Matching powers in a factorization for a particle on the 3-sphere

(a) A particle on the unit 3-sphere has H = −∇² + V with V = −6 cos θ − (23/2) cos²θ − 3 cos³θ − (1/4) cos⁴θ (ħ²/2m = 1), where θ is the angle from a pole. E₀ is its lowest energy. Choose the factorization so as to cancel as much of V as possible. Does it give E₀ exactly?
(b) As in (a), with V = −(49/4) cos²θ − 9 cos³θ − (9/4) cos⁴θ.
(c) As in (a), with V = 9 cos θ − (51/4) cos²θ − 18 cos³θ − 9 cos⁴θ.

Bounds are rounded outwards (lower ones down, upper ones up). Gaps and percentages come from the rounded numbers as printed.

(a) The ground state has no node, so work among functions of θ alone. Here ∇²ψ = ψ″ + 2ψ′ cot θ, with weight sin²θ. With c = cos θ ∈ [−1, 1], V = −c⁴/4 − 3c³ − 23c²/2 − 6c.

For real W(θ), integrating ‖ψ′ + Wψ‖² by parts gives H = A†A + U, with A = d/dθ + W and U = V + div W − W², where div W = W′ + 2W cot θ. As A†A ≥ 0, E₀ ≥ inf U, and a number lies under U if the difference can be written with no negative term. Take W = (ac + b) sin θ, and cancel the coefficients in U of
  c⁴: a² − 1/4 = 0, take a = 1/2
  c³: 2ab − 3 = b − 3 = 0, so b = 3

With W = (c/2 + 3) sin θ,
  div W = 2c² + 9c − 1/2 and W² = −c⁴/4 − 3c³ − 35c²/4 + 3c + 9
  U = −3c²/4 − 19/2
  U + 41/4 = 3/4 − 3c²/4 = (3/4)(1 − c²) ≥ 0
so E₀ ≥ −41/4 = −10.25, though not with equality, as U isn't constant.

It pays to cancel less. For W = (3c/5 + 3) sin θ,
  div W = 12c²/5 + 9c − 3/5 and W² = −9c⁴/25 − 18c³/5 − 216c²/25 + 18c/5 + 9
  U = 11c⁴/100 + 3c³/5 − 23c²/50 − 3c/5 − 48/5
  U + 251/25 = (c − 4/5)²[(c + 1)(11c/100 + 333/500) + 827/38750] + (1849/77500)(c + 14/215)² ≥ 0
so E₀ ≥ −251/25 = −10.04.

Upper bound. The mean energy of any trial state is at least E₀. Take ψ = 1 + 2c, so that ψ′ = −2 sin θ. Averaging over the normalized measure, ⟨cⁿ⁺²⟩/⟨cⁿ⟩ = (n + 1)/(n + 4) and odd moments vanish, so ⟨c²⟩ = 1/4, ⟨c⁴⟩ = 1/8 and ⟨c⁶⟩ = 5/64. Then
  norm = ⟨4c² + 4c + 1⟩ = 1 + 1 = 2
  kinetic = ⟨−4c² + 4⟩ = −1 + 4 = 3
  potential = ⟨−c⁶ − 13c⁵ − 233c⁴/4 − 73c³ − 71c²/2 − 6c⟩ = −5/64 − 233/32 − 71/8 = −1039/64
and E₀ ≤ (3 − 1039/64)/2 = −847/128 < −6.61.

A more flexible state does better. Take ψ = 1 + 6c + 8c², so that ψ′ = (−16c − 6) sin θ. With ⟨c⁸⟩ = 7/128 as well,
  norm = ⟨64c⁴ + 96c³ + 52c² + 12c + 1⟩ = 8 + 13 + 1 = 22
  kinetic = ⟨−256c⁴ − 192c³ + 220c² + 192c + 36⟩ = −32 + 55 + 36 = 59
  potential = ⟨−16c⁸ − 216c⁷ − 1037c⁶ − 1647c⁵ − 4841c⁴/4 − 453c³ − 167c²/2 − 6c⟩ = −7/8 − 5185/64 − 4841/32 − 167/8 = −16259/64
and E₀ ≤ (59 − 16259/64)/22 = −12483/1408 < −8.86.

So −10.04 ≤ E₀ ≤ −8.86, a gap of 11% of the zero-point energy (10.8). Numerically (uncertified) E₀ ≈ −9.988. On the same scale the lower bounds −10.25 and −10.04 miss it by 2.4% and 0.48%, and the upper bounds −6.61 and −8.86 by 31% and 10%.

(b) With c = cos θ ∈ [−1, 1], V = −9c⁴/4 − 9c³ − 49c²/4.

Take W = (ac + b) sin θ, and cancel the coefficients in U of
  c⁴: a² − 9/4 = 0, take a = 3/2
  c³: 2ab − 9 = 3b − 9 = 0, so b = 3

With W = (3c/2 + 3) sin θ,
  div W = 6c² + 9c − 3/2 and W² = −9c⁴/4 − 9c³ − 27c²/4 + 9c + 9
  U = c²/2 − 21/2
  U + 21/2 = c²/2 ≥ 0
so E₀ ≥ −21/2 = −10.5, though not with equality, as U isn't constant.

It pays to cancel less. For W = (77c/50 + 73/25) sin θ,
  div W = 154c²/25 + 219c/25 − 77/50 and W² = −5929c⁴/2500 − 5621c³/625 − 15387c²/2500 + 5621c/625 + 5329/625
  U = 76c⁴/625 − 4c³/625 + 81c²/1250 − 146c/625 − 12583/1250
  U + 509/50 = (76/625)(c² − c/38 − 1/2)² + (1369/8125)(c − 26/37)² + 5503c²/308750 ≥ 0
so E₀ ≥ −509/50 = −10.18.

Upper bound. Take ψ = 1 + 2c, so that ψ′ = −2 sin θ. Averaging over the normalized measure, ⟨cⁿ⁺²⟩/⟨cⁿ⟩ = (n + 1)/(n + 4) and odd moments vanish, so ⟨c²⟩ = 1/4, ⟨c⁴⟩ = 1/8 and ⟨c⁶⟩ = 5/64. Then
  norm = ⟨4c² + 4c + 1⟩ = 1 + 1 = 2
  kinetic = ⟨−4c² + 4⟩ = −1 + 4 = 3
  potential = ⟨−9c⁶ − 45c⁵ − 349c⁴/4 − 58c³ − 49c²/4⟩ = −45/64 − 349/32 − 49/16 = −939/64
and E₀ ≤ (3 − 939/64)/2 = −747/128 < −5.83.

A more flexible state does better. Take ψ = 1 + 8c + 12c², so that ψ′ = (−24c − 8) sin θ. With ⟨c⁸⟩ = 7/128 as well,
  norm = ⟨144c⁴ + 192c³ + 88c² + 16c + 1⟩ = 18 + 22 + 1 = 41
  kinetic = ⟨−576c⁴ − 384c³ + 512c² + 384c + 64⟩ = −72 + 128 + 64 = 120
  potential = ⟨−324c⁸ − 1728c⁷ − 3690c⁶ − 3180c⁵ − 4897c⁴/4 − 205c³ − 49c²/4⟩ = −567/32 − 9225/32 − 4897/32 − 49/16 = −14787/32
and E₀ ≤ (120 − 14787/32)/41 = −267/32 < −8.34.

So −10.18 ≤ E₀ ≤ −8.34, a gap of 14% of the zero-point energy (13.3). Numerically (uncertified) E₀ ≈ −10.152. On the same scale the lower bounds −10.50 and −10.18 miss it by 2.6% and 0.21%, and the upper bounds −5.83 and −8.34 by 32% and 14%.

(c) With c = cos θ ∈ [−1, 1], V = −9c⁴ − 18c³ − 51c²/4 + 9c.

Take W = (ac + b) sin θ, and cancel the coefficients in U of
  c⁴: a² − 9 = 0, take a = 3
  c³: 2ab − 18 = 6b − 18 = 0, so b = 3

With W = (3c + 3) sin θ,
  div W = 12c² + 9c − 3 and W² = −9c⁴ − 18c³ + 18c + 9
  U = −3c²/4 − 12
  U + 51/4 = 3/4 − 3c²/4 = (3/4)(1 − c²) ≥ 0
so E₀ ≥ −51/4 = −12.75, though not with equality, as U isn't constant.

It pays to cancel less. For W = (25c/8 + 47/16) sin θ,
  div W = 25c²/2 + 141c/16 − 25/8 and W² = −625c⁴/64 − 1175c³/64 + 291c²/256 + 1175c/64 + 2209/256
  U = 49c⁴/64 + 23c³/64 − 355c²/256 − 35c/64 − 3009/256
  U + 101/8 = (49/64)(c² + 23c/98 − 1)² + (1/12)(c − 9/8)² + 179c²/9408 ≥ 0
so E₀ ≥ −101/8 > −12.63.

Upper bound. Take ψ = 1 + 58c, so that ψ′ = −58 sin θ. Averaging over the normalized measure, ⟨cⁿ⁺²⟩/⟨cⁿ⟩ = (n + 1)/(n + 4) and odd moments vanish, so ⟨c²⟩ = 1/4, ⟨c⁴⟩ = 1/8 and ⟨c⁶⟩ = 5/64. Then
  norm = ⟨3364c² + 116c + 1⟩ = 841 + 1 = 842
  kinetic = ⟨−3364c² + 3364⟩ = −841 + 3364 = 2523
  potential = ⟨−30276c⁶ − 61596c⁵ − 44988c⁴ + 28779c³ + 4125c²/4 + 9c⟩ = −37845/16 − 11247/2 + 4125/16 = −7731
and E₀ ≤ (2523 − 7731)/842 = −2604/421 < −6.18.

So −12.63 ≤ E₀ ≤ −6.18, a gap of 35% of the zero-point energy (18.2). Numerically (uncertified) E₀ ≈ −12.569. On the same scale the lower bounds −12.75 and −12.63 miss it by 0.99% and 0.34%, and the upper by 35%.